Temple's inequality for a linear-plus-quadratic potential in three dimensions

(a) A particle in three dimensions has H = −∇² + V with V = r²/4 + 9r (ħ²/2m = 1). E₀ is its lowest energy. Enclose E₀ from the mean and variance of H in simple states, with a proved bound on the next level.
(b) As in (a), with V = 4r² + 9r.

Bounds are rounded outwards (lower ones down, upper ones up), ρ is rounded down, and energy variances are rounded up. Gaps and percentages come from the rounded numbers as printed.

(a) The ground state has no node, so work among radial states. Here ∇²ψ = ψ″ + 2ψ′/r, with weight r².

Let E₁ be the next level in this sector. The Coulomb potential V₀ = −8/r has levels eₙ = −16/(n + 1)². Since
  r(V − V₀ − 103/6) = r³/4 + 9r² − 103r/6 + 8 = (1/4)r(r − 1)² + (19/2)(r − 11/12)² + 5/288 ≥ 0
min–max gives E₁ ≥ −4 + 103/6 = 79/6.

If E₁ ≥ ρ, then (H − E₀)(H − ρ) ≥ 0, so a state of mean energy η < ρ and variance σ² gives Temple's bounds η − σ²/(ρ − η) ≤ E₀ ≤ η. Take ρ = 79/6.

For ψ = φ = e^(−3r/2), (H + 9/4)ψ = (r²/4 + 9r + 3/r)φ. Averaging over the normalized φ², ⟨rⁿ⁺¹⟩/⟨rⁿ⟩ = (n + 3)/3, so ⟨1/r²⟩ = 9/2, ⟨1/r⟩ = 3/2, ⟨r⟩ = 1, ⟨r²⟩ = 4/3, ⟨r³⟩ = 20/9 and ⟨r⁴⟩ = 40/9. Then
  (ψ, (H + 9/4)ψ) = ⟨r²/4 + 9r + 3/r⟩ = 1/3 + 9 + 9/2 = 83/6
  ‖(H + 9/4)ψ‖² = ⟨r⁴/16 + 9r³/2 + 81r² + 3r/2 + 54 + 9/r²⟩ = 5/18 + 10 + 108 + 3/2 + 54 + 81/2 = 3857/18
so η = −9/4 + 83/6 = 139/12 and σ² = 3857/18 − (83/6)² = 275/12. Thus E₀ ≥ 139/12 − (275/12)/(79/6 − 139/12) = −659/228 > −2.90.

For ψ = (1 + 4r)φ with φ = e^(−3r), (H − 10)ψ = (r³ + 145r²/4 − 67r + 29 − 2/r)φ. Averaging over the normalized φ², ⟨rⁿ⁺¹⟩/⟨rⁿ⟩ = (n + 3)/6, so ⟨1/r²⟩ = 18, ⟨1/r⟩ = 3, ⟨r⟩ = 1/2, ⟨r²⟩ = 1/3, ⟨r³⟩ = 5/18, ⟨r⁴⟩ = 5/18, ⟨r⁵⟩ = 35/108 and ⟨r⁶⟩ = 35/81. Then
  ‖ψ‖² = ⟨16r² + 8r + 1⟩ = 16/3 + 4 + 1 = 31/3
  (ψ, (H − 10)ψ) = ⟨4r⁴ + 146r³ − 927r²/4 + 49r + 21 − 2/r⟩ = 10/9 + 365/9 − 309/4 + 49/2 + 21 − 6 = 47/12
  ‖(H − 10)ψ‖² = ⟨r⁶ + 145r⁵/2 + 18881r⁴/16 − 9599r³/2 + 13175r²/2 − 4031r + 1109 − 116/r + 4/r²⟩ = 35/81 + 5075/216 + 94405/288 − 47995/36 + 13175/6 − 4031/2 + 1109 − 348 + 72 = 82585/2592
so η = 10 + (47/12)/(31/3) = 1287/124 and σ² = (82585/2592)/(31/3) − (47/124)² < 2.94. Thus E₀ ≥ 1287/124 − 2.94/(79/6 − 1287/124) > 9.32.

So 9.32 ≤ E₀ ≤ 10.38, a gap of 10% of the zero-point energy. Numerically (uncertified) E₀ ≈ 10.282. On the same scale the lower bounds −2.90 and 9.32 miss it by 128% and 9.4%, and the upper bounds 11.59 and 10.38 by 13% and 0.95%. With the numerical E₁ ≈ 18.19 for ρ, the last state would give about 10.003 (uncertified).

(b) The Coulomb potential V₀ = −10/r has levels eₙ = −25/(n + 1)². Since
  r(V − V₀ − 556/25) = 4r³ + 9r² − 556r/25 + 10 = (r − 4/5)²(4r + 15) + (2/5)(r − 1)² ≥ 0
min–max gives E₁ ≥ −25/4 + 556/25 = 1599/100.

Take ρ = 127/8.

For ψ = φ = e^(−2r), (H + 4)ψ = (4r² + 9r + 4/r)φ. Averaging over the normalized φ², ⟨rⁿ⁺¹⟩/⟨rⁿ⟩ = (n + 3)/4, so ⟨1/r²⟩ = 8, ⟨1/r⟩ = 2, ⟨r⟩ = 3/4, ⟨r²⟩ = 3/4, ⟨r³⟩ = 15/16 and ⟨r⁴⟩ = 45/32. Then
  (ψ, (H + 4)ψ) = ⟨4r² + 9r + 4/r⟩ = 3 + 27/4 + 8 = 71/4
  ‖(H + 4)ψ‖² = ⟨16r⁴ + 72r³ + 81r² + 32r + 72 + 16/r²⟩ = 45/2 + 135/2 + 243/4 + 24 + 72 + 128 = 1499/4
so η = −4 + 71/4 = 55/4 and σ² = 1499/4 − (71/4)² = 955/16. Thus E₀ ≥ 55/4 − (955/16)/(127/8 − 55/4) = −975/68 > −14.34.

For ψ = (1 + 3r)φ with φ = e^(−3r), (H − 13)ψ = (12r³ + 31r² − 57r + 14)φ. Averaging over the normalized φ², ⟨rⁿ⁺¹⟩/⟨rⁿ⟩ = (n + 3)/6, so ⟨r⟩ = 1/2, ⟨r²⟩ = 1/3, ⟨r³⟩ = 5/18, ⟨r⁴⟩ = 5/18, ⟨r⁵⟩ = 35/108 and ⟨r⁶⟩ = 35/81. Then
  ‖ψ‖² = ⟨9r² + 6r + 1⟩ = 3 + 3 + 1 = 7
  (ψ, (H − 13)ψ) = ⟨36r⁴ + 105r³ − 140r² − 15r + 14⟩ = 10 + 175/6 − 140/3 − 15/2 + 14 = −1
  ‖(H − 13)ψ‖² = ⟨144r⁶ + 744r⁵ − 407r⁴ − 3198r³ + 4117r² − 1596r + 196⟩ = 560/9 + 2170/9 − 2035/18 − 2665/3 + 4117/3 − 798 + 196 = 1301/18
so η = 13 + (−1)/7 = 90/7 and σ² = (1301/18)/7 − (1/7)² = 9089/882. Thus E₀ ≥ 90/7 − (9089/882)/(127/8 − 90/7) = 14362/1521 > 9.44.

For ψ = (1 + 4r − 2r²)φ with φ = e^(−3r), (H − 13)ψ = (−8r⁴ − 2r³ + 84r² − 115r + 38 − 2/r)φ. With ⟨1/r²⟩ = 18, ⟨1/r⟩ = 3, ⟨r⁷⟩ = 35/54 and ⟨r⁸⟩ = 175/162 as well,
  ‖ψ‖² = ⟨4r⁴ − 16r³ + 12r² + 8r + 1⟩ = 10/9 − 40/9 + 4 + 4 + 1 = 17/3
  (ψ, (H − 13)ψ) = ⟨16r⁶ − 28r⁵ − 184r⁴ + 564r³ − 452r² + 41r + 30 − 2/r⟩ = 560/81 − 245/27 − 460/9 + 470/3 − 452/3 + 41/2 + 30 − 6 = −449/162
  ‖(H − 13)ψ‖² = ⟨64r⁸ + 32r⁷ − 1340r⁶ + 1504r⁵ + 6908r⁴ − 19440r³ + 19617r² − 9076r + 1904 − 152/r + 4/r²⟩ = 5600/81 + 560/27 − 46900/81 + 13160/27 + 17270/9 − 5400 + 6539 − 4538 + 1904 − 456 + 72 = 3091/81
so η = 13 + (−449/162)/(17/3) = 11485/918 and σ² = (3091/81)/(17/3) − (449/918)² < 6.5. Thus E₀ ≥ 11485/918 − 6.5/(127/8 − 11485/918) > 10.57.

So 10.57 ≤ E₀ ≤ 12.52, a gap of 16% of the zero-point energy. Numerically (uncertified) E₀ ≈ 12.338. On the same scale the lower bounds −14.34, 9.44 and 10.57 miss it by 216%, 23% and 14%, and the upper bounds 13.75, 12.86 and 12.52 by 11%, 4.2% and 1.5%. With the numerical E₁ ≈ 23.92 for ρ, the last state would give about 11.941 (uncertified).